Choosing moments to bound the energy of a seven-site cluster with eight bonds in the Hubbard model

The seven sites have one orbital each, and the eight bonds are 1–2, 3–4–5–6, 1–3, 1–6, 1–7 and 3–6. The Hamiltonian is H = −t Σ hᵢⱼ + U Σ nᵢ↑nᵢ↓, where hᵢⱼ = Σσ (c†ᵢσ cⱼσ + h.c.) hops along a bond. Here t = −1 and U = 12, so energies are in units of |t|.

E₀ is the lowest energy of this finite lattice model with seven electrons. Which of 10 families of constraints raise a lower bound on it most?

Bounds are rounded outwards (lower ones down, upper ones up). Unless stated otherwise, gaps and percentages come from the printed numbers.

The one-electron levels are −2, −1.866, 0 (three times), 1.211 and 2.655, so seven free electrons leave an open shell, with three in the three orbitals at 0, at a total of −7.73. With the interaction, the best determinant found gives E₀ ≤ −1.1571, and a Lanczos vector of spin 1/2 over 1225 determinants gives E₀ ≤ −1.6089. Their difference, 0.4518, serves as the correlation energy.

A ground state chosen with total Sᶻ = ½ makes the matrix ⟨A†B⟩ positive semidefinite for A, B in any list of operators, and has ⟨A†(Σnᵢ − 7)⟩ = ⟨A†(Sᶻ − ½)⟩ = 0, so the least ⟨H⟩ under these conditions is a lower bound. The first list has 1, cᵢσ, nᵢ, nᵢ↑nᵢ↓, cᵢ↑cᵢ↓, the spins Sᵢ and their adjoints. Averaging over the four permutations of the sites that preserve H leaves 133 unknown moments, and the bound is −7.7168. No state has the optimal moments found. They make site 1 empty, single and double with probabilities p₀ = 0.000, p₁ = 1.000 and p₂ = 0.000, for which Cauchy–Schwarz limits √(⟨h₁₂⟩² + ⟨h₁₃⟩² + ⟨h₁₆⟩² + ⟨h₁₇⟩²) to √(8p₁)(√p₀ + √p₂) = 0.00, yet they have √(1.128² + 0.800² + 0.800² + 1.128²) = 1.96.

At site 3 the equations of motion are
  [c₃↑, H] = c₁↑ + c₄↑ + c₆↑ + 12n₃↓c₃↑,
  [n₃↓c₃↑, H] = 12n₃↓c₃↑ + (n₃↓c₁↑ − S⁻₃c₁↓ + c†₁↓c₃↑c₃↓) + (n₃↓c₄↑ − S⁻₃c₄↓ + c†₄↓c₃↑c₃↓) + (n₃↓c₆↑ − S⁻₃c₆↓ + c†₆↓c₃↑c₃↓).
They suggest some of these 10 candidates, each taken together with adjoints, spin-rotated images and i ↔ j:
- Hubbard operators: nᵢ↓cᵢ↑ on the 7 sites
- bond hops: c†ᵢσ cⱼσ′ on the 8 bonds
- spin-dressed electrons: Sᶻᵢcⱼ↑ + S⁻ᵢcⱼ↓ on the 8 bonds
- charge-dressed electrons: nᵢcⱼ↑ on the 8 bonds
- electron triples: cᵢ↑cᵢ↓cⱼ↑ on the 8 bonds
- distant pair dressings: c†ₖ↓cᵢ↑cᵢ↓ on the 9 pairs i, k two bonds apart
- distant pairs: cᵢσ cₖσ′ on the 9 pairs i, k two bonds apart
- three-site operators: the spin-½ parts of c†cc, one factor per site, on the 12 connected triples
- three-site density matrices: ρ ⪰ 0 on the 12 connected triples
- stationarity conditions: ⟨[H, A†B]⟩ = 0, true of any eigenstate, for A and B of the form cᵢ↑ or nᵢ↓cᵢ↑

Each round tries every candidate left. The table gives the share of the remaining gap that it closes, and the best is kept. A row ends when its family is kept. We stop after six rounds. Figures for sets whose bounds aren't printed use unrounded values.

candidate | round 1 | round 2 | round 3 | round 4 | round 5 | round 6
Hubbard operators | 89% | 35% | 30% | 48%
bond hops | 86% | 56%
spin-dressed electrons | 0% | 24% | 44%
charge-dressed electrons | 83% | 7% | 0% | 1% | 10% | 25%
electron triples | 0% | 21% | 5% | 5% | 0.4% | 0.2%
distant pair dressings | 3% | 0% | 1% | 11% | 5% | 7%
distant pairs | 5% | 4% | 7% | 1% | 0% | 0%
three-site operators | 0% | <0.1% | 0.1% | 10% | 19%
three-site density matrices | 92%
stationarity conditions | 0% | 19% | 11% | 12% | 5% | 7%

round | added | moments | largest block | seconds for the kept set | E₀ ≥ | gap/correlation energy
1 | three-site density matrices | 1033 | 11 | 0.9 | −2.1125 | 111%
2 | bond hops | 1140 | 27 | 1.3 | −1.8313 | 49%
3 | spin-dressed electrons | 1200 | 27 | 2.1 | −1.7330 | 27%
4 | Hubbard operators | 1224 | 27 | 1.4 | −1.6736 | 14%
5 | three-site operators | 2643 | 46 | 16 | −1.6616 | 12%
6 | charge-dressed electrons | 2883 | 54 | 18 | −1.6483 | 8.7%

The spin-dressed electrons work together with the three-site density matrices: they raise the bound by under 0.001 in round 1, but by 0.122 in round 2. Once the three-site density matrices are in, the gain from Hubbard operators falls from 5.431 to 0.175. Leaving one family out of the final set multiplies its gap by 1.26 (three-site density matrices), 1.07 (bond hops), 2.8 (spin-dressed electrons), 1.33 (Hubbard operators), 1.48 (three-site operators) and 1.34 (charge-dressed electrons).

Here are some uncertified moments of the optima found, beside the symmetry-averaged trial state's.

moment | round 1 | round 2 | round 6 | trial state
⟨n₁⟩ | 1.000 | 0.998 | 0.999 | 0.998
⟨n₂⟩ | 1.000 | 0.999 | 1.000 | 1.000
⟨n₃⟩ | 1.002 | 1.003 | 1.001 | 1.002
⟨n₄⟩ | 0.998 | 0.999 | 1.000 | 1.000
⟨n₁↑n₁↓⟩ | 0.028 | 0.031 | 0.028 | 0.025
⟨n₂↑n₂↓⟩ | 0.016 | 0.010 | 0.009 | 0.010
⟨n₃↑n₃↓⟩ | 0.028 | 0.028 | 0.022 | 0.022
⟨n₄↑n₄↓⟩ | 0.024 | 0.023 | 0.018 | 0.017
⟨h₁₂⟩ | −0.554 | −0.484 | −0.445 | −0.468
⟨h₁₃⟩ | −0.416 | −0.305 | −0.276 | −0.200
⟨h₃₄⟩ | −0.617 | −0.550 | −0.467 | −0.463
⟨h₃₆⟩ | −0.453 | −0.485 | −0.367 | −0.412
⟨h₄₅⟩ | −0.454 | −0.526 | −0.420 | −0.410
⟨S₁·S₂⟩ | −0.469 | −0.466 | −0.426 | −0.462
⟨S₁·S₃⟩ | −0.203 | −0.138 | −0.165 | −0.052
⟨S₃·S₄⟩ | −0.566 | −0.479 | −0.497 | −0.504
⟨S₃·S₆⟩ | −0.289 | −0.422 | −0.348 | −0.422

The mean occupations per one-electron orbital, each rounded on its own, are:

level | round 1 | round 2 | round 6 | trial state
−2.000 | 1.519 | 1.528 | 1.434 | 1.440
−1.866 | 1.463 | 1.385 | 1.358 | 1.333
0.000 | 1.010 | 0.998 | 0.996 | 0.997
1.211 | 0.650 | 0.656 | 0.692 | 0.692
2.655 | 0.339 | 0.436 | 0.528 | 0.544

With the multipliers checked in interval arithmetic, the families kept give −1.6483 ≤ E₀ ≤ −1.6089. For other values of U, here is the bracket with the first list and Hubbard operators, and the share of it that one more family closes.

U | −8 | −2 | 1 | 2 | 4 | 8 | 16
E₀ ≤ | −27.933 | −12.016 | −6.452 | −5.345 | −3.822 | −2.299 | −1.229
E₀ ≥ | −29.299 | −12.701 | −6.776 | −5.951 | −4.668 | −3.118 | −1.789
bond hops | 6% | 6% | 0.3% | 1% | 3% | 6% | 7%
spin-dressed electrons | 15% | 12% | 68% | 62% | 64% | 71% | 77%
charge-dressed electrons | 35% | 27% | 7% | 9% | 12% | 14% | 14%
electron triples | 0% | 0% | 0% | 0% | 0% | 0% | 0%
distant pair dressings | 20% | 29% | 16% | 9% | 4% | 1% | 0.1%
distant pairs | 0% | 0% | 0% | 0% | 0% | 0% | 0%
three-site operators | 10% | 22% | 11% | 12% | 11% | 8% | 4%
three-site density matrices | 65% | 51% | 39% | 37% | 41% | 48% | 53%
stationarity conditions | 2% | 1% | <0.1% | 0.1% | 0.2% | 0.4% | 1%